Glauber dynamics of the hard-core gas on the dice lattice

Every site of the dice lattice (each hub site has 6 neighbours; each rim site has 3 neighbours) has a particle (●) or none (○). A configuration's weight has a factor 0 per bond with both ends occupied, 1/4 per particle on hub sites and 1/2 per particle on rim sites. At rate 1 each site is redrawn given the rest. Bound the generator's least nonzero decay rate Δ, for all large periodic systems whose sides are multiples of 6 cells.

All bounds and ranges are rounded outwards (lower limits down, upper ones up). The percentage width comes from the printed bounds.

Dobrushin's bound. A one-site difference between two coupled copies heals at rate 1. It spreads to a neighbour no faster than its influence, the total variation by which it changes that neighbour's law. So Δ ≥ 1 − Σ influence. Throughout, outside neighbours are treated as independent, even if shared or adjacent, which only adds cases. A site's law, as one neighbour (the partner) changes, with one row for each value of its odds:
other neighbours | odds ●:○ without the partner | P(●) if the partner is ●, ○ | influence
hub site:
●●●●● | 0:1 | 0, 0 | 0
○○○○○ | 1:4 | 0, 1/5 | 1/5
rim site:
●● | 0:1 | 0, 0 | 0
○○ | 1:2 | 0, 1/3 | 1/3
Here weighting hub and rim sites 7:4 multiplies each term by the neighbour's weight over the site's, and 1 − max((24/7)·1/3, (21/4)·1/5) is −1/7, so it fails.

Pairs. Minus the generator is a sum H of projectors hₓ = 1 − (conditional average over site x), which commute unless adjacent, so H² ≥ H + Σ{h,h′} over bonds. Also {h,h′} ≥ −c(th + h′/t) for any t > 0, with c the two sites' maximal correlation given the rest. The largest distinct values:
their odds without each other | joint weights | c²
1:4, 1:2 | [[0,1], [2,4]] | 2²/(1·6·2·5) = 1/15
So c ≤ 0.2582. Then weighting hub and rim sites 7:5 multiplies each term by the neighbour's weight over the site's, and 1 − max((30/7)·0.2582, (21/5)·0.2582) is about −0.11, so it fails.

Clusters. A semidefinite program shares the products in H² among the bonds and the connected sets of k sites, so that each set's Σb{h,h′} + Σah is ≥ 0 for every boundary. Then Δ ≥ 1 − Σa, summed over the sets that contain a site.
k | shapes | boundary cases | Δ ≥ (each a constant) | Δ ≥ (each a depends on the neighbours) | unknowns in the latter | seconds
2 | 1 | 3 | fails (≈ −0.095) | fails (≈ −0.095) | 2 | 0.01
3 | 2 | 13 | 0.0814 | 0.0814 | 10 | 0.02
4 | 4 | 37 | 0.199 | 0.199 | 25 | 0.07
5 | 7 | 120 | 0.284 | 0.284 | 68 | 0.4
Without the positive products of non-neighbours, k = 5 gives none.

Upper bound. Δ ≤ ⟨H²⟩/⟨H⟩ for any test function. Take Σεₓuₓ, with u = 1, 0 on ●, ○ and ε alternating in sign, of size 4:1 on hub and rim sites. With dₓ = hₓuₓ, the ratio is 1 + 2Σ_bonds Re(ε*ε′)⟨dd′⟩/Σ_sites |ε|²⟨d²⟩. Each average lies between its extremes over all boundary conditions of a surrounding patch:
patch | ⟨d²⟩ hub | ⟨d²⟩ rim | ⟨dd′⟩ | Δ ≤
9 sites (0.02 s) | 0.017 to 0.128 | 0.135 to 0.223 | 0.0045 to 0.0381 | 0.914
14 sites (0.03 s) | 0.0171 to 0.0331 | 0.135 to 0.213 | 0.00459 to 0.00893 | 0.770
20 sites (0.7 s) | 0.0171 to 0.0331 | 0.174 to 0.208 | 0.00459 to 0.00831 | 0.768
Per cell, the last is 1 + (−48·0.00459)/(16·0.0331 + 2·0.208). So 0.284 ≤ Δ ≤ 0.768, a width of 63% of the upper bound.